From density inequalities to an energy bound: Sr¹⁰⁺

Sr¹⁰⁺ (nickel-like strontium) has 28 electrons and a fixed nucleus, with H = Σᵢ(−½∇ᵢ² − 38/rᵢ) + W (continuum, nonrelativistic, atomic units), where W sums 1/rᵢⱼ over 378 pairs. A state with density ρ has kinetic energy T ≥ K∫ρ^(5/3) with K = 2.235 (Lieb–Thirring, with Frank, Hundertmark, Jex and Nam's constant), and ⟨W⟩ ≥ D(ρ) − C∫ρ^(4/3) with C = 1.68 (Lieb–Oxford), where D is the Hartree energy. Use them to bound Sr¹⁰⁺'s lowest energy E.

Bounds are rounded outwards (lower ones down, upper ones up). Gaps and percentages come from the printed numbers.

The Hartree–Fock determinant [Ar] 3d¹⁰ ¹S gives E ≤ −3101. It has T = 3101 against K∫ρ^(5/3) = 2275, and a repulsion 97 below its Hartree energy against the allowance C∫ρ^(4/3) = 209 (ρ spherically averaged). So Lieb–Thirring gives away 826, or 27% of T, and Lieb–Oxford 112.

Without W, Lieb–Thirring gives E ≥ −1.471 × 38² × 28^(1/3) ≥ −6451, where the exact shells give −38²(2/2 + 8/8 + 18/18) ≥ −4332. To keep W, use D(ρ) ≥ ∫Vρ − D(σ), which drops D(ρ − σ) ≥ 0. Here σ is a sum of Gaussians of charges q and radii a, with the potential V = Σq erf(r/a)/r. Then E ≥ 28μ − D(σ) + ∫min[Kρ^(5/3) − Cρ^(4/3) − (38/r − V + μ)ρ], minimized over ρ at each point. With (q, a) = (0.45, 0.0085), (2.7, 0.04), (8.9, 0.13), (15.9, 0.36) and μ = −12, E ≥ −5035. That is still 703 below the bare shells.

Instead, apply Lieb–Thirring only to a share ε of T, just to tame the concave term, and keep the rest exact. As f(ρ) = εKρ^(5/3) − Cρ^(4/3) ≥ −C²ρ/(4εK), that costs about εT + 28C²/(4εK) = 3101ε + 8.84/ε, which suggests ε ≈ 0.053. The full bound is best at ε = 0.051, which leaves 28 electrons in h = −0.4745∇² − 38/r + V − C²/(0.204K), a shift of about 6.19. Then (q, a) = (1.4, 0.024), (6.8, 0.11), (9.7, 0.34), (10.1, 0.48) gives D(σ) ≤ 1122.62 (the unrounded sum of self-energies near 32.6, 168, 110, 84.8 and cross terms near 95.4, 45.0, 33.2, 208, 157, 188) and, per electron, the lower bounds 1s² −605.16, 2s² −89.64, 2p⁶ −82.35, 3s² −23.44, 3p⁶ −20.86, 3d¹⁰ −16.22, so E ≥ −2217.94 − 1122.62 ≥ −3341.

A better line under f is a tangent to its convex envelope g, taken at the local value of σ: f(ρ) ≥ g(σ) + g′(σ)(ρ − σ). For ε = 0.072, g = f above ρ = (C/(2εK))³ = 142, where the determinant has about 7.5 electrons. Now h = −0.464∇² − 38/r + V + g′(σ), with (q, a) = (0.23, 0.013), (1.3, 0.029), (6.9, 0.11), (19.5, 0.4). The tables give its terms at a few radii (adding V's parts as rounded), and then its filled levels beside the unscreened ones.

r | σ | V | g′(σ)
0.02 | 8670 | 11 + 44 + 70 + 55 = 180 | 67.2
0.05 | 1300 | 5 + 26 + 66 + 55 = 152 | 7.50
0.1 | 459 | 2 + 13 + 55 + 54 = 124 | −1.32
0.2 | 76.8 | 1.1 + 6.5 + 34.2 + 50.7 = 92.5 | −4.38
0.5 | 11.5 | 0.5 + 2.6 + 13.8 + 36.0 = 52.9 | −4.38
1 | 0.106 | 0.2 + 1.3 + 6.9 + 19.5 = 27.9 | −4.38

subshell | electrons | −38²/(1.856n²) | determinant's orbital energy | level ≥
1s | 2 | −778 | −590 | −573.40
2s | 2 | −195 | −87.0 | −86.15
2p | 6 | −195 | −79.6 | −80.02
3s | 2 | −86.4 | −19.8 | −21.35
3p | 6 | −86.4 | −17.0 | −19.00
3d | 10 | −86.4 | −12.1 | −14.63

With D(σ) ≤ 1142.49 (the unrounded sum of self-energies near 1.62, 23.2, 173, 379 and cross terms near 10.6, 16.2, 12.6, 89.0, 71.3, 366) and ∫[σg′(σ) − g(σ)] ≤ 58.22, E ≥ −2102.22 − 1142.49 − 58.22 ≥ −3303. Other shares, with σ refitted, give:

ε | constant shift: E ≥ | tangent: E ≥ | gain
0.02 | −3509 | −3509 | none
0.04 | −3352 | −3338 | 14
0.1 | −3429 | −3314 | 115
0.3 | −4324 | −3501 | 823

Evaluating each step in the determinant splits the gap (uncertified):

step | constant, ε = 0.051 | tangent, ε = 0.072
Lieb–Oxford | 112.0 | 112.0
Lieb–Thirring on εT | 42.1 | 59.5
replacing f by a line | 80.7 | 27.0
D(ρ − σ) | 0.4 | 0.7
the rest (orbital relaxation, mesh and rounding) | 4.8 | 2.8

The pointwise, constant and tangent bounds miss the determinant by 62%, 7.7% and 6.5% of its energy. In the last, Lieb–Oxford causes 55% of the gap. The bound −3303 closes 84% of the bare shells' gap. Onsager's smearing, which needs no share of T, gives the best bound, E ≥ −3191. The pointwise, constant and tangent bounds took 0.4, 0.7 and 3 seconds, but the constant one started from the σ of Onsager's bound, which took 3.